Resonant atoms and molecules on the fluorite lattice at filling 1

Each site of the infinite fluorite lattice (fcc A sites, bonded to B sites in all the tetrahedral holes) holds any number of atoms a and molecules b, with n = n_a + 2n_b. An A site (1/3 of all) has 8 neighbours, and a B site has 4 neighbours.
H = −Σ_⟨ij⟩ K_ij + Σ u_i, with K_ij = a_i†a_j + ½b_i†b_j + h.c. and u = 20n(n − 1) − 20n_b − 10(b†a² + h.c.).
Bound e, the lowest energy per site at mean density ⟨n⟩ = 1.

Bounds and percentage ranges are rounded outwards (lower ends down, upper ends up). Gaps and other percentages come from the printed numbers.

Anderson's bound writes H as a sum of overlapping cluster Hamiltonians h, each at least its lowest level. A chemical potential handles the density: replacing u by v = u − 8n shifts e by −8. Each h conserves N = Σ n, so small N can be diagonalized (levels at or near the minimum are rounded down, to certified floors). For the tail of large N, h is bounded by a sum of one-site floors, since ±K_ij ≤ n_i + n_j, and b†a² + h.c. ≤ 4n_b + ¼n_a(n_a − 1) gives u ≥ −(95/2)n + (35/2)n².
A bond, from A to B, has h = −K₁₂ + (1/8)v₁ + ¼v₂. On |0, b⟩, |0, a²⟩, |b, 0⟩, |a, a⟩, |a², 0⟩ it is [1, −(5/2)√2, −1/2, 0, 0; −(5/2)√2, 6, 0, −√2, 0; −1/2, 0, 1/2, 0, −(5/4)√2; 0, −√2, 0, −3, −√2; 0, 0, −(5/4)√2, −√2, 3]. For N = 0…6 the lowest levels are 0, −2.618, −3.6457, −2.947, −1.415, 6.201, 17.082. For whole n the floor is 2.1875n² − 7.9375n ≥ 8n − 28.75 on A and 4.375n² − 14.875n ≥ 8n − 29.25 on B, so h ≥ 8N − 58, which is at least −2 from N = 7 on. So e ≥ 8 + 8/3 × (−3.6457) ≥ −1.722.

Trial states bound e from above. The best Gutzwiller product of one-site states that was found has probabilities P(0), P(1), … ≈ 0.104, 0.794, 0.101, 0.001, <0.001, … with |⟨a⟩| = 0.58 and |⟨b⟩| = 0.09 on A, and 0.062, 0.876, 0.062, <0.001, … with |⟨a⟩| = 0.46 and |⟨b⟩| = 0.05 on B. From its unrounded amplitudes, on-site energy 1.197 and hopping −1.451 give e ≤ −0.254. Products of clusters of 2 and 1 sites, holding 1/8 of the bonds, give −0.274. Those of 4 sites, holding 5/16 of the bonds, give −0.305. A pair gas starts from n = 1 everywhere, each site in its lowest state, with energy 0. Exciting a bond to the normalized first-order correction to its two sites costs Δ = 20, with matrix element τ = 1.633. Let ψ be the square root of a distribution that excites disjoint bonds with weight y² each, y = 0.077. As ψ ≥ 0 and no off-diagonal element of H is positive, other hops can be dropped, and a bond that is excited with probability w adds at most w(Δ − 2τ/y). The monomer–dimer recursion gives w ≥ 0.005569. With 8/3 bonds per site that adds at most −0.332, so e ≤ −0.332.

In the table, a cluster's bonds first have equal weights within a class, each with its share of its ends. Then each u, n and bond gets its own weight. The chemical potential is optimized for every entry. Sectors up to the listed N are certified one by one, on symmetric states, which hold the lowest level by Perron–Frobenius. Gaps from the reweighted bounds to −0.332 are relative to T = 0.630, the size of the retained hopping energy in the pair gas.
clusters | sites | N ≤ | states in the largest sector | e ≥ (equal) | e ≥ (reweighted) | gap | seconds
bonds | 2 | 18 | 385 | −1.722 | −1.722 | 221% | 0.2
pairs of adjacent bonds | 3, 3 | 11 | 458 | −1.301 | −1.249 | 146% | 0.4
4-rings | 4 | 14 | 4036 | −1.060 | −1.060 | 116% | 0.4

At the optimum the 4-site cluster has N = 4. Thus −1.060 ≤ e ≤ −0.332, and the Gutzwiller bound is too high by 12% to 128% of T.

With the hopping scaled by s, using reweighted 4-rings:
s | e ≥ | Gutzwiller e ≤
1/4 | −0.062 | 0.000
1/2 | −0.254 | 0.000
3/4 | −0.586 | −0.010
5/4 | −1.663 | −0.699
3/2 | −2.372 | −1.272
2 | −4.024 | −2.681
As e is concave in s, the true hopping energy at s = 1 is at least (−4.024 + 0.332)/1 = −3.692 and at most (−0.332 + 0.062)/0.75 = −0.36.